Bounds on the spread of a 8σ hole in AsN

AsN has a bond of 1.61 Å, with z pointing from As to N. Ĥ is the Coulomb Hamiltonian of 10 electrons (30 more are frozen) in 8 orbitals: 8σ² 9σ² 10σ² 4π⁴ of Hartree–Fock (RHF) in cc-pVTZ, and the 3 virtual combinations closest to the STO-3G space. Its rounded integrals define a finite-basis problem, not the continuum one. Energies are in eV, with totals counted from E(RHF) = −2288.639 Eh. The Fock levels are 8σ −29.84 (66% on N), 9σ −18.08 (62% on As), 10σ −12.49 (57% on N), 4π −11.23 (55% on N), 5π 3.33 (55% on As) and 11σ 12.67 (62% on As). Percentages are uncertified weights of orbitals on atoms and, below, of vectors in excitations i → a of the RHF determinant (only the largest are listed).

ψ is the lowest of 328 ¹A₁ states (in C₂v). An electron is suddenly removed from 8σ. Bound the probability F(t) that the ion is left less than t above ψ, from k Lanczos steps on the normalized hole state. Their diagonal and off-diagonal elements a_k and b_k are fixed by its first 2k energy moments (ψ comes from an untimed, verified diagonalization). Bounds are rounded outwards. Widths are taken from the printed bounds; other table entries, intermediate steps and diagnostics use unrounded values.

The 8σ spin orbital has occupation 0.9945, and its hole spreads over 616 ²A₁ states with mean a₁ = 30.147, against Koopmans' 29.84. The variance, b₁² = 6.857², is 32% 8σ 4π → 5π, 19% 9σ 4π → 5π and 14% 8σ 10σ → 11σ. By Cantelli, F(22) ≤ 6.857²/(6.857² + 8.147²) ≈ 0.415 and F(46) ≥ 15.853²/(6.857² + 15.853²) ≈ 0.842.

With a₂ = 44.655 and b₂ = 16.663, the orthonormal polynomials at t = 34 are p₁ = 3.853/6.857 = 0.5619 and p₂ = (−10.655×0.5619 − 6.857)/16.663 = −0.7708. So a line at 34 can hold at most 1/(1 + 0.5619² + 0.7708²) ≈ 0.524. It does so when the Lanczos matrix is extended to 3×3 with the diagonal element 34 − 16.663×0.5619/(−0.7708) ≈ 46.1, which gives the rounded weights 0.4549 at 24.2, 0.5235 at 34 and 0.0216 at 62.8. By the Chebyshev–Markov–Stieltjes inequalities, its weight below t, without and with that line, encloses the true one: F(34) is in [0.454, 0.979]. No gap is needed.

The chain goes on with (a, b) = (50.3, 21.6), (59.5, 27.3), …, and 32 steps take 11 ms. The table bounds F(t), and its last row the most that any cell of a fine partition of the energy axis can hold:
t | k = 1 | k = 2 | k = 4 | k = 8 | k = 16 | k = 32
22 | [0, 0.415] | [0, 0.260] | [0, 0.233] | [0.003, 0.174] | [0.009, 0.156] | [0.061, 0.124]
26 | [0, 0.733] | [0, 0.697] | [0.009, 0.621] | [0.034, 0.520] | [0.118, 0.300] | [0.143, 0.248]
28 | [0, 0.911] | [0, 0.904] | [0.054, 0.808] | [0.104, 0.726] | [0.144, 0.605] | [0.211, 0.393]
30 | [0, 1] | [0.086, 0.954] | [0.158, 0.919] | [0.223, 0.882] | [0.337, 0.835] | [0.483, 0.788]
32 | [0.068, 1] | [0.280, 0.969] | [0.323, 0.956] | [0.427, 0.927] | [0.619, 0.879] | [0.736, 0.840]
34 | [0.239, 1] | [0.454, 0.979] | [0.503, 0.969] | [0.626, 0.942] | [0.738, 0.906] | [0.806, 0.863]
38 | [0.567, 1] | [0.665, 0.992] | [0.741, 0.980] | [0.810, 0.962] | [0.845, 0.944] | [0.871, 0.929]
46 | [0.842, 1] | [0.843, 1] | [0.898, 0.994] | [0.917, 0.990] | [0.939, 0.982] | [0.947, 0.976]
any one line | ≤ 1 | ≤ 0.93 | ≤ 0.78 | ≤ 0.67 | ≤ 0.60 | ≤ 0.46

Diagonalization (uncertified) finds the main lines 0.054 at 21.69 (26% 10σ 4π² → 5π²), 0.048 at 26.38 (31% 9σ 4π → 5π), 0.41 at 28.96 (38% 8σ hole) and 0.11 at 31.19 (33% 9σ 10σ → 11σ). The widest interval left, at t = 30, is 1.04 eV from the line at 28.96. At k = 32, the moments prove that no state of the ion holds half of the 8σ hole, so the orbital picture fails for it.

For each hole, the same bounds on F at a window's two ends bound the weight in it:
hole | occupation | a₁ | b₁ | k | heaviest Ritz line | window | weight in it
8σ | 0.994 | 30.15 | 6.86 | 32 | 0.336 at 28.57 | 27 to 31 | [0.361, 0.636]
9σ | 0.994 | 18.22 | 5.75 | 32 | 0.433 at 15.22 | 13 to 17 | [0.433, 0.434]
10σ | 0.987 | 12.89 | 5.87 | 32 | 0.865 at 11.15 | 9 to 13 | [0.865, 0.866]
4π | 0.953 | 12.36 | 4.45 | 32 | 0.949 at 11.48 | 9 to 13 | [0.949, 0.950]